A one-dimensional cluster ABC with contact forces

The real line holds one particle A of mass 1, one particle B of mass 9 and a fixed centre C. H = Σpᵢ²/2mᵢ + Σgᵢⱼδ(xᵢ − xⱼ) over three pairs (ħ = 1), where g(AB) = −1, g(AC) = −3 and g(BC) = 0. Is ABC stable, and where is the bottom E of its spectrum?

Decimal bounds, including those on the margin of stability, are rounded outwards (lower ones down, upper ones up). Percentages come from the printed bounds.

A pair of reduced mass μ has the cusp exp(−κ|x|), with κ = −μg: κ(AB) = 1 × 9/10 = 9/10, κ(AC) = 3 × 1 = 3 and κ(BC) = 0 × 9 = 0. So AB is bound at −½ × 9/10 × 1 = −9/20 and AC is bound at −½ × 3 × 3 = −9/2.

Share each particle's kinetic energy equally among its attractive pairs (two for A, one for B), which then have reduced masses μ(AB) = 18/11 and μ(AC) = 2. That gives E ≥ −Σμg²/2 = −108/11 ≥ −9.8182.

Barta: E is at least the least Hψ/ψ of any positive ψ. The product ψ of the three cusps cancels every δ, and decays in each gap at the rate a = Σκ of the pairs spanning it. With vᵢ = −∂ᵢ ln ψ/mᵢ, the three orderings up to reflection have
ordering | a | v | Hψ/ψ = −Σ½mv² | probability
ABC | 39/10, 3 | −39/10, 1/10, 0 | −1521/200 − 9/200 = −153/20 | 3/26
ACB | 39/10, 9/10 | −39/10, 0, 1/10 | −1521/200 − 9/200 = −153/20 | 5/13
BAC | 9/10, 3 | −1/10, −21/10, 0 | −9/200 − 441/200 = −9/4 | 1/2
The least value, in ABC and ACB, proves E ≥ −153/20 = −7.6500. The probabilities go as 1/Πa, and averaging gives E ≤ −99/20 = −4.9500.

The v need not be a gradient. Squaring ∂ᵢ + mᵢvᵢ proves E ≥ −max Σ½mv² whenever the separation speeds of two neighbours, before and after their exchange, add up to at least −2g: 2 for AB, 6 for AC and 0 for BC. The centre C keeps v = 0. The optimum rounds to this, with v reversed and negated in mirror images.
ordering | v | Σ½mv²
ABC | −3.5, 0.17, 0 | 6.25505
ACB | −3.5, 0, 0.17 | 6.25505
BAC | −0.83, −2.5, 0 | 6.22505
In ACB, for instance, AC has 3.5 + 2.5 = 6 with CAB and CB has 0.17 − 0.17 = 0 with ABC. Hence E ≥ −6.25505.

For an upper bound, let the rate in a gap depend freely on the two groups that it separates: a = 3.6 for A–BC, 3.1 for B–AC and 5.4 for C–AB.
ordering | probability | v | Σ½mv² | contacts Σga
ABC | 0.2562 | −3.6, −0.2, 0 | 6.660 | −3.6
ACB | 0.4463 | −3.6, 0, 31/90 | 7.014 | −10.8
BAC | 0.2975 | −31/90, −2.3, 0 | 3.179 | −3.1 − 16.2 = −19.3
The unrounded entries give E ≤ −5.7020, and sums of 3, 8 and 24 such functions give −5.7854, −5.8134 and −5.8180 (0.57 s).

Against E ≤ −5.8180, relative gaps are 69% for shared kinetic energy, 31% for Barta and 7.4% for the unrounded v, whose bound is −6.2501 (6 ms). Uncertified, the optimum's multipliers (and the trial state) give probability 0.476 (0.461) to ACB, 0.357 (0.272) to ABC and 0.167 (0.267) to BAC, while ⟨δ⟩ is 2.50 (1.98) for AB, 3.33 (3.22) for AC and 1.43 (2.52) for BC.

Thresholds are −9/2 for B + AC, −9/20 for C + AB and 0 for A + BC. So ABC is stable, by at least 1.3180 and at most 1.7501, against B + AC.